Is there a gap in a weighted Motzkin chain?

Each site of an infinite chain has the states |0⟩, |u⟩, |d⟩, and H = Σhᵢ, where hᵢ acts on 2 consecutive sites as P₁ + P₂ + P₃ + P₄, with orthogonal projectors on
P₁: 2|0u⟩ − 3|u0⟩
P₂: 2|d0⟩ − 3|0d⟩
P₃: |00⟩ − |ud⟩
P₄: |du⟩
Bound Δ, the infimum of the positive spectrum over all finite defects and domain walls between zero-energy states.

All bounds are rounded outwards (lower ones down, upper ones up). The percentage width comes from the printed bounds, as does the percentage after “at least”, which is rounded down.

The moves conserve the count N(u) − N(d). Up to period 3, the repeating patterns on which no term acts are u and d.

Upper bounds. H maps a finite defect in such patterns only to other shapes and positions of it, and any positive level among these is at least Δ (z is the Bloch phase per step, tried at ±1). A search of hundreds of defects for low levels gave these examples:
- …ddd uuu… cannot move. On it H = 1.
- …uuu 0 uuu… only hops, in steps of 1. On it 13H = 13 − 6z − 6z⁻¹. At z = 1 this is 1/13.

On 3 sites, h₁+h₂ splits the strings on which it acts into connected classes:
000 0ud u0d ud0: [[26,−13,0,−13], [−13,21,−12,0], [0,−12,36,−12], [−13,0,−12,21]]/26, eigenvalues 0, 21/26, 31/26, 2
00u 0u0 u00 uud udu (and 1 more with this spectrum): [[21,−12,0,0,−13], [−12,26,−12,0,0], [0,−12,31,−13,0], [0,0,−13,13,0], [−13,0,0,0,39]]/26, characteristic polynomial (x − 1)(26x² − 12x + 1)(26x² − 92x + 81), eigenvalues (6 − √10)/26, (6 + √10)/26, 1, (46 − √10)/26, …
0uu u0u uu0 (and 1 more with this spectrum): [[4,−6,0], [−6,13,−6], [0,−6,9]]/13, eigenvalues 0, 7/13, 19/13
0du d0u du0: [[22,−6,0], [−6,8,−6], [0,−6,22]]/13, eigenvalues 4/13, 22/13, 2
duu (and 1 more with this spectrum): 1

Lower bounds. Let εₘ be the least nonzero level of m consecutive terms with open ends. Terms more than 1 apart commute, so their products are ≥ 0, and ‖h‖ ≤ 1. Squaring the block and adding its translates, as Knabe did, then gives Δ ≥ (mεₘ − 1)/(m − 1), which no length below makes positive. Gosset and Mozgunov's weights j(m + 1 − j) on the terms give (28/27)(ε₆ − 3/28) at m = 6. More flexibly, a semidefinite program makes Σᵢⱼhᵢhⱼ/(m − |i − j|) − γΣhᵢ/m + Y⊗1 − 1⊗Y ≥ 0 on the block, where Y acts on the excited states of m − 1 terms, within each class of strings that they connect. Over all translates Y cancels and only distant products are missing, so H² ≥ γH and Δ ≥ γ.
m | largest matrix | εₘ ≥ | in the class of | Gosset–Mozgunov | unknowns in Y | γ | seconds
2 | 5 | 0.1091 | 00u | none | 4 | fails (≈ −0.78) | 0.02
3 | 12 | 0.0772 | 0000 | none | 50 | 0.07667 | 0.06
4 | 30 | 0.1288 | 000uu | none | 371 | 0.0769230 | 0.1
5 | 76 | 0.1242 | 00uuuu | none | – | not run | 0.04
6 | 196 | 0.1158 | 00uuuuu | 0.00897 | – | not run | 0.1

What mattered at m = 4. Each version of that inequality is limited by a worst block state (uncertified), whose products at distance 0, 1, … add up to about the best γ, in units of its energy. With Y = 0 it has 17, 33, 33, 17% of its energy on successive terms (averaged over degenerate states), whereas Y forces equal shares.
version | % of its energy in the leading parts of h | products by distance | γ
Y = 0 | P₃: 40, P₄: 26, P₁: 17, P₂: 17 | 1.000, −1.159, 0.006, 0.0004 | none
no products beyond distance 1 | P₄: 46, P₃: 34, P₁: 10, P₂: 10 | 1.000, −1.134 | none
full | P₁: 50, P₂: 50 | 1.0000, −0.9231, ≈0, ≈0 | 0.0769230

So 0.0769230 ≤ Δ ≤ 1/13, a width of under 0.001% of the upper bound. The level ε₆ exceeds Δ by at least 50%.